Bosons with three-body repulsion on the face-centred cubic lattice at filling 1/2

Each site of the infinite face-centred cubic lattice holds any number of bosons, n = b†b. A site has 12 neighbours.
H = −Σ_⟨ij⟩ K_ij + Σ u_i, with K_ij = b_i†b_j + h.c. and u = −5n(n − 1) + 10n(n − 1)(n − 2).
Bound e, the lowest energy per site at mean density ⟨n⟩ = 1/2.

Bounds are rounded outwards (lower ones down, upper ones up), and the tail's coefficients down. Gaps come from the printed numbers.

Anderson's bound writes H as a sum of overlapping cluster Hamiltonians h, each at least its lowest level. A chemical potential handles the density: replacing u by v = u + 14.76n shifts e by 7.38. Each h conserves N = Σ n, so small N can be diagonalized (levels at or near the minimum are rounded down, to certified floors). For the tail of large N, h is bounded by a sum of one-site floors, since ±K_ij ≤ n_i + n_j.
A bond has h = −K₁₂ + (1/12)(v₁ + v₂). On |1, 1⟩, |2, 0⟩ (symmetrized) it is [2.46, −2; −2, 122/75]. For N = 0…4 the lowest levels are 0, 0.23, 0.0003, 0.344, 1.241. For whole n the floor is (5/6)n³ − (35/12)n² + (347/150)n ≥ 3n − 478/75 on each end, so h ≥ 3N − 956/75, which is at least 2.2533 from N = 5 on. So e ≥ −7.38 + 6 × 0 ≥ −7.380.

For the star of bonds around a site, let h be 0.51u + 6.77n at the centre, plus the mean of 0.49u + 6.66n − 6K over its 12 neighbours. For N = 0…11 the lowest levels are 0, 0.105, 0.128, 0.12, 0.092, 0.058, 0.027, 0.005, −0.0026, 0.007, 0.037, 0.088, and none is below 0.164 from there to N = 30. For whole n the floor is 5.1n³ − 17.85n² + 13.52n ≥ 1.7n − 6.96 on the centre and (49/120)n³ − (343/240)n² + 1.0758n ≥ 1.7n − 3.7101 on each of 12 tips, so h ≥ 1.7N − 51.4812, which is at least 1.2188 from N = 31 on. The stars add up to H with u replaced by u + 13.43n, so e ≥ −6.715 − 0.0026 ≥ −6.718.

Trial states bound e from above. The best Gutzwiller product of one-site states that was found has probabilities P(0), P(1), … ≈ 0.609, 0.286, 0.101, 0.004, <0.001, … with |⟨b⟩| = 0.69. From its unrounded amplitudes, on-site energy −0.8969 and hopping −5.753 give e ≤ −6.649. Products of clusters of 2 sites, holding 1/12 of the bonds, give −6.650. Those of 3 sites, holding 1/6 of the bonds, give −6.651. Those of 4 sites, holding 1/4 of the bonds, give −6.651.

In the table, a cluster's bonds first have equal weights within a class, each with its share of its ends. Then each u, n and bond gets its own weight. The chemical potential is optimized for every entry. Sectors up to the listed N are certified one by one, on symmetric states, which hold the lowest level by Perron–Frobenius. A 4-clique is four mutually bonded sites, and also counts as two triangles on one bond. Gaps from the reweighted bounds to −6.651 are relative to T = 5.75, the size of the hopping energy in the cluster product.
clusters | sites | N ≤ | states in the largest sector | e ≥ (equal) | e ≥ (reweighted) | gap | seconds
bonds | 2 | 24 | 13 | −7.379 | −7.379 | 13% | 0.09
triangles | 3 | 8 | 10 | −7.001 | −7.001 | 6.1% | 0.05
4-cliques | 4 | 10 | 23 | −6.864 | −6.864 | 3.7% | 0.06
two triangles on one bond | 4, 4, 4 | 10 | 91 | −6.866 | −6.864 | 3.7% | 0.6
stars | 13 | 31 | 29326 | −6.718 | −6.718 | 1.2% | 51

For the stars, leaving the weights of n or of u unoptimized gives −6.718 or −6.718. With all weights free, also making equivalent sites agree on every P(n) up to n = 4 adds nothing visible. At the reweighted optimum (−6.718) the 13-site cluster has N = 0 and 8 with weights 0.19 and 0.81, and P(n) ≈ 0.618, 0.268, 0.110, 0.004, <0.001, … on a site of degree 12, against 0.609, 0.286, 0.101, 0.004, <0.001, … in the cluster product. Thus −6.718 ≤ e ≤ −6.651.

With the hopping scaled by s, using reweighted 4-cliques:
s | e ≥ | Gutzwiller e ≤ | its largest |⟨b⟩|
1/4 | −2.905 | −2.683 | 0.54
1/2 | −4.059 | −3.853 | 0.66
3/4 | −5.416 | −5.225 | 0.68
5/4 | −8.329 | −8.096 | 0.70
3/2 | −9.803 | −9.556 | 0.70
2 | −12.768 | −12.496 | 0.70
As e is concave in s, the true hopping energy at s = 1 is at least (−12.768 + 6.651)/1 = −6.117 and at most (−6.651 + 4.059)/0.5 = −5.184.